Quantum Max Cut on a graph with 7 vertices and 8 edges

On 7 qubits, hᵢⱼ = (1 − SWAPᵢⱼ)/2 projects on a singlet. Bound the top eigenvalue λ of Σ hᵢⱼ over the 8 edges 1–2, 2–3, 2–4, 2–5, 2–6, 5–6, 5–7, 6–7.

Bounds are rounded outwards (lower ones down, upper ones up). Percentages come from the printed bounds, and the share of λ that the matching achieves is rounded down.

Any state's score bounds λ from below. A maximum cut, {1,3,4,5,6} | {2,7}, misses 5–6, and scores 7/2 as a product state. Singlets on the matching 2–6, 5–7 leave 1/4 on the other edges, and score 2 + 6/4 = 3.5.

From above, a star of d edges has Σh ≤ (d+1)/2, so the positive parts of 2⟨h⟩ − 1 form a fractional matching. Its dual, yᵢ + yⱼ ≥ 1 with y = 1 on {2} and 1/2 on {5,6,7} (0 elsewhere), gives λ ≤ (8 + 2.5)/2 = 5.25.

Squares of Hermitian operators are nonnegative, and expand by h² = h and {hᵢⱼ, hᵢₖ} = (hᵢⱼ + hᵢₖ − hⱼₖ)/2.
  (3 − (h₁₂ + h₂₃ + h₂₄ + h₂₅ + h₂₆))² = 9 − 3(h₁₂ + h₂₃ + h₂₄ + h₂₅ + h₂₆) − 0.5(h₁₃ + h₁₄ + h₁₅ + h₁₆ + h₃₄ + h₃₅ + h₃₆ + h₄₅ + h₄₆ + h₅₆), weight 2
  (3 − 2(h₅₆ + h₅₇ + h₆₇))² = 9 − 6(h₅₆ + h₅₇ + h₆₇), weight 1
The weighted sum is ≥ 0, with constant 2×9 + 9 = 27. Dropping non-edges, each coefficient of −h should reach 6:
  1–2, 2–3, 2–4: 2×3 = 6
  2–5, 2–6: 2×3 = 6
  5–6: 2×0.5 + 6 = 7
  5–7, 6–7: 6
So λ ≤ 27/6 = 4.5.

Diagonalization certifies 4.41723 ≤ λ ≤ 4.41724. Measured from the lower end, the stars are 19% off and these squares 1.9%. At level k of a hierarchy, a semidefinite program finds the best sum of squares of degree-k polynomials in Paulis or swaps:
  Pauli level 1 (8 moments): λ ≤ 6.5001, 47% off
  swap level 1 (28 moments): λ ≤ 4.4238, 0.15% off
  Pauli level 2 (28 moments): λ ≤ 4.4193, 0.047% off
  swap level 2 (44 moments, 0.2 s): λ ≤ 4.41724, <0.001% off

Uncertified ⟨h⟩ at swap level 1 (in brackets, the top eigenstate), for one edge of each symmetry class: 0.60 (0.60) on 1–2, 0.57 (0.57) on 2–5, 0.01 (0.00) on 5–6, 0.74 (0.74) on 5–7.

Total spin 7/2 scores 0. For each lower total spin S, the top eigenvalue, and its bound from swap level 1 with ⟨hS²⟩ = S(S+1)⟨h⟩ imposed:
  S = 5/2, irrep [6,1], dimension 7 − 1 = 6: x/2 ≈ 3.066, where x³ − 10x² + 26x − 14 = 0; bound 3.067
  S = 3/2, irrep [5,2], dimension 21 − 7 = 14: x/2 ≈ 4.417, where x⁴ − 20x³ + 136x² − 364x + 300 = 0; bound 4.420
  S = 1/2, irrep [4,3], dimension 35 − 21 = 14: 4; bound 4.001
Only S = 3/2 has a bound reaching λ.

By the printed squares alone, the matching achieves 3.5/4.5 ≥ 77.7% of λ.